The dipole moment μ_z of ozone from energy bounds alone

Ozone, O₃, lies in the yz plane, with z pointing from O along the bisector of its two equal bonds. It has O–O′ = 1.25 Å and ∠O′OO′ = 118°. Ĥ is the Coulomb Hamiltonian of 14 electrons (10 more are frozen) in 10 orbitals: 4a₁² 5a₁² 3b₂² 1b₁² 4b₂² 6a₁² 1a₂² of Hartree–Fock (RHF) in cc-pVDZ, and the 3 virtual combinations closest to the STO-3G space. Its rounded integrals define a finite-basis problem, not the continuum one. Energies are in mEh, with totals counted from E(RHF) = −224.273 Eh. The Fock levels are 4a₁ −1084 (61% on O′), 5a₁ −840 (52% on O′), 3b₂ −802 (73% on O′), 1b₁ −795 (61% on O), 4b₂ −559 (99% on O′), 6a₁ −542 (81% on O′), 1a₂ −483 (100% on O′), 2b₁ 5 (61% on O′), 7a₁ 425 (64% on O′) and 5b₂ 531 (55% on O′). Percentages are uncertified weights of orbitals on sets of like atoms and, below, of vectors in excitations i → a of the RHF determinant (only the largest are listed).

ψ is the lowest of 1294 ¹A₁ states (in C₂v), and A is the dipole moment μ_z, Σqz over all charges q, about the centre of nuclear charge (in D). Operators are projected on these states. Enclose ⟨A⟩ in ψ from the concavity of the lowest energy of Ĥ + λA, using a sharp floor under the second level and these trial states, found anew at each λ in fixed orbitals: configuration interaction truncated by excitation rank. Bounds are rounded outwards. Widths are taken from the printed bounds; other table entries, intermediate steps and diagnostics use unrounded values.

As exceptions, the worked example's bounds on ⟨A⟩, its δ, each λ* and ratios quoted in the text come from the printed numbers. The Ritz bound U is rounded up, and Temple's L down.

Shell by shell, RHF gives 1.2573 (frozen electrons) + 2×0.2028 (4a₁) + 2×0.9228 (5a₁) − 2×0.8105 (3b₂) + 2×0.8436 (1b₁) − 2×0.7777 (4b₂) − 2×0.4546 (6a₁) − 2×0.9546 (1a₂) ≈ −0.799. A's spectrum lies between A₋ = −13.6 and A₊ = 10.8. With ψ as a trial state, the lowest ¹A₁ level of Ĥ + λ(A + 0.8) obeys E₀(λ) ≤ E₀(0) + λ(⟨A⟩ + 0.8). So ⟨A⟩ is enclosed by a Ritz bound U ≥ E₀(0) and Temple's L = E − σ²/(β − E) ≤ E₀(±λ), where E and σ are a trial state's mean energy and spread. β is the second level (at λ = 0, 59% 6a₁² → 2b₁²) rounded down, and is proved by an untimed Cholesky factorization after lifting the lowest state. λ is in mEh per D.

CISDT (308 functions) has U = −176.4. At λ = 100, L = −230.54 − 123.70²/(−18 + 230.54) ≈ −302.6, so ⟨A⟩ ≥ −0.8 + (−302.6 + 176.4)/100 ≈ −2.1. At λ = −50, L = −205.63 − 153.56²/(−38 + 205.63) ≈ −346.4, so ⟨A⟩ ≤ −0.8 + (−176.4 + 346.4)/50 ≈ 2.6.
λ | E | σ | β | L | ⟨A⟩
−200 | −540.1 | 221 | −514 | −2418.8 | ≤ 10.5
−100 | −270.1 | 160 | −167 | −518.0 | ≤ 2.7
−50 | −205.6 | 154 | −38 | −346.4 | ≤ 2.6
−20 | −183.8 | 150 | 15 | −297.5 | ≤ 5.3
−10 | −179.4 | 149 | 28 | −286.7 | ≤ 10.3
0 | −176.5 | 148 | 39 | −277.9 | –
20 | −175.1 | 144 | 54 | −266.2 | ≥ −5.3
50 | −184.4 | 138 | 53 | −264.2 | ≥ −2.6
100 | −230.5 | 124 | −18 | −302.6 | ≥ −2.1
200 | −445.9 | 152 | −376 | −775.0 | ≥ −3.8

Summed over excited states, the uncertified curvature −E₀″(0) is χ = 2×0.616²/341 (39% 1a₂² → 2b₁²) + 2×1.39²/1071 (14% 3b₂ → 5b₂) + 2×0.704²/1103 (25% 4b₂ 6a₁ 1a₂ → 2b₁ 7a₁²) + 2×0.657²/1116 (15% 4b₂² → 5b₂²) + … ≈ 0.0149. If the uncertainty δ = U − L(0) = 101.5 and χ stayed constant, ±λ would give a width of 2δ/λ + χλ, which is least, 3.5, at λ* = √(203.0/0.0149) ≈ 120. Of the actual 4.7, rounding aside, about 70% comes from the errors of L, 24% from curvature and the rest from the error of U.

For each trial space, trying round λ in a range set by λ*, the excitation gap and A's spread, and with the width in units of 0.242, the distance from RHF's −0.799 to the uncertified true −0.557:
trial | dimension | ms each | δ | λ* | best λ tried | lower | upper | width
RHF | 1 | <0.1 | 7000 | 970 | 50, −20 | A₋ | A₊ | 100
CISD | 74 | 0.4 | 230 | 180 | 100, −50 | −6 | 7 | 54
CISDT | 308 | 3 | 100 | 120 | 100, −50 | −2.1 | 2.6 | 19
CISDTQ | 785 | 31 | 9.8 | 36 | ±50 | −1.2 | 0.1 | 5.4
CISDTQ5 | 1155 | 130 | 0.93 | 11 | ±10 | −0.72 | −0.38 | 1.4

From CISDT to CISDTQ5, δ shrinks 110-fold and the width 14-fold. The RHF value, −0.799, is first excluded by CISDTQ5, and that proves that correlation in this space raises ⟨A⟩ by 0.07 to 0.42 D. ⟨A⟩ is negative, as CISDTQ5 is the first to prove. Of the uncertified shift, 0.242, changes of occupation (chiefly 1b₁ −0.043, 1a₂ −0.177, 2b₁ +0.222, 7a₁ +0.056 and 5b₂ +0.045) supply 0.209. The other 0.033 is off-diagonal, A_pq times the density matrix, with its largest terms from 1b₁–2b₁ (2×1.49×0.0971 ≈ 0.29), 3b₂–5b₂ (2×1.46×(−0.0262) ≈ −0.077) and 5a₁–7a₁ (2×0.975×(−0.0324) ≈ −0.063).

Varying O–O′, with new orbitals but λ kept near its best value above, CISDTQ5 gives:
O–O′ | RHF value | β − U | δ | λ | lower | upper
1.10 Å | −0.98 | 333 | 0.11 | ±5 | −0.821 | −0.721
1.25 Å | −0.8 | 224 | 0.93 | ±10 | −0.72 | −0.38
1.50 Å | −0.48 | 115 | 7.7 | ±20 | −0.9 | 0.5
1.70 Å | −0.69 | 63 | 11 | 50, −20 | −1.4 | 0.4
2.00 Å | −0.58 | 13 | 14 | 50, −20 | −1.2 | 0.4